Rydberg blockade on a 37-site patch of the triangular lattice, at detuning Δ = −1

37 atoms sit on a triangular grid of spacing 1 (dots are empty):
   .   1   2   3   4   .
 .   5   6   7   8   9   .
  10  11  12  13  14  15
16  17  18  19  20  21  22
  23  24  25  26  27  28
 .  29  30  31  32  33   .
   .  34  35  36  37   .
A radius of 1.3 blockades 90 pairs. No such pair may be doubly excited. In units of half the Rabi frequency, H = −Σ σˣᵢ − Δk on the allowed configurations, where k counts excited atoms and Δ = −1. Bound the lowest energy E₀.

Bounds, including those on Hψ/ψ, ⟨k⟩ and the cliques' levels, are rounded outwards (lower ones down, upper ones up). Widths come from the printed bounds.

Keeping the blockade only inside the cliques {1,2,6}, {3,4,8}, {5,10,11}, {7}, {9,14,15}, {12,13,19}, {16,17,23}, {18,24,25}, {20,26,27}, {21,22,28}, {29,30,34}, {31,35,36}, {32,33,37} enlarges the space, which can only lower the energy. Each clique is then a superatom whose drive grows as √size, with lowest level −(−1 + √(1 + 4×3))/2 > −1.303 and −(−1 + √(1 + 4×1))/2 > −0.619, so E₀ ≥ −12×1.303 − 0.619 = −16.255. Keeping it inside the larger parts {1…18} and {19…37}, with 1193 and 1626 states, certified diagonalization gives E₀ ≥ −6.749 − 7.063 = −13.812.

Off-diagonal elements are ≤ 0, so E₀ ≥ min Hψ/ψ for any ψ > 0 (Barta). The N(k) configurations with k excitations leave at most F(k) atoms free to be excited. Take ψ = 0.44ᵏ. Then Hψ/ψ (last column) is lowest for an excited set that leaves the most free:
k | N | F | −k/0.44 + k − 0.44F ≥
0 | 1 | 37 | −16.28
1 | 37 | 33 | −15.8
2 | 576 | 29 | −15.31
3 | 4941 | 26 | −15.26
4 | 25,711 | 23 | −15.22
5 | 84,297 | 20 | −15.17
6 | 175,446 | 16 | −14.68
7 | 228,427 | 14 | −15.07
8 | 179,532 | 11 | −15.03
9 | 80,244 | 8 | −14.98
10 | 18,579 | 6 | −15.37
11 | 1917 | 3 | −15.32
12 | 70 | 1 | −15.72
13 | 1 | 0 | −16.55
So this ψ gives E₀ ≥ −16.55. From above, ψ = 0.35ᵏ weights the rows by N×0.1225ᵏ, mostly k = 0 (3.1%), k = 1 (14.1%), k = 2 (27.0%), k = 3 (28.3%), k = 4 (18.1%), k = 5 (7.3%) and k = 6 (1.8%). The unrounded weights give ⟨k⟩ ≥ 2.748, so E₀ ≤ −(−1 + 2/0.35)⟨k⟩ ≤ −12.95.

Now let ψ be any function of k. Barta gives E₀ ≥ −15.17 if every ratio r(k) = ψ(k+1)/ψ(k) has F(k)r(k) ≤ 15.17 + k − k/r(k−1). Rounding each down:
  r(0) = 15.17/37 → 0.41
  r(1) = (15.17 + 1 − 1/0.41)/33 → 0.416
  r(2) = (15.17 + 2 − 2/0.416)/29 → 0.4262
  r(3) = (15.17 + 3 − 3/0.4262)/26 → 0.4281
  r(4) = (15.17 + 4 − 4/0.4281)/23 → 0.4272
  r(5) = (15.17 + 5 − 5/0.4272)/20 → 0.4232
  r(6) = (15.17 + 6 − 6/0.4232)/16 → 0.437
  r(7) = (15.17 + 7 − 7/0.437)/14 → 0.4394
  r(8) = (15.17 + 8 − 8/0.4394)/11 → 0.4512
  r(9) = (15.17 + 9 − 9/0.4512)/8 → 0.5278
  r(10) = (15.17 + 10 − 10/0.5278)/6 → 1.0372
  r(11) = (15.17 + 11 − 11/1.0372)/3 → 5.1881
  r(12) = (15.17 + 12 − 12/5.1881)/1 → 24.857
and finally 15.17 + 13 − 13/24.857 ≈ 28 ≥ 0. This is a tridiagonal eigenproblem with squared off-diagonals (k+1)F(k) = 37, 66, 87, 104, 115, 120, 112, 112, 99, 80, 66, 36, 13. Rayleigh's upper bound replaces F(k) by its mean (k+1)N(k+1)/N(k), giving 37, 62.3, 77.2, 83.3, 82.0, 74.9, 63.8, 50.3, 36.2, 23.2, 12.5, 5.26, 2.41.

Barta's and Rayleigh's bounds, each optimized separately, with parameters counted after symmetry and widths relative to the 12.98 that driving provably gains:
  ψ(k), from the two tridiagonal eigenvalues (13 parameters): [−15.17, −12.98], 17%
The larger parts do better from below, and narrow that to [−13.812, −12.98], 6.4%.

Elsewhere ψ(k) gives [−7.71, −7.25] at Δ = −4, [−20.09, −16.47] at Δ = 0, [−35.43, −28.22] at Δ = 2 and [−260.66, −260.12] at Δ = 20. For large Δ the ends approach −13Δ − 13/Δ and −13Δ − 2.41/Δ.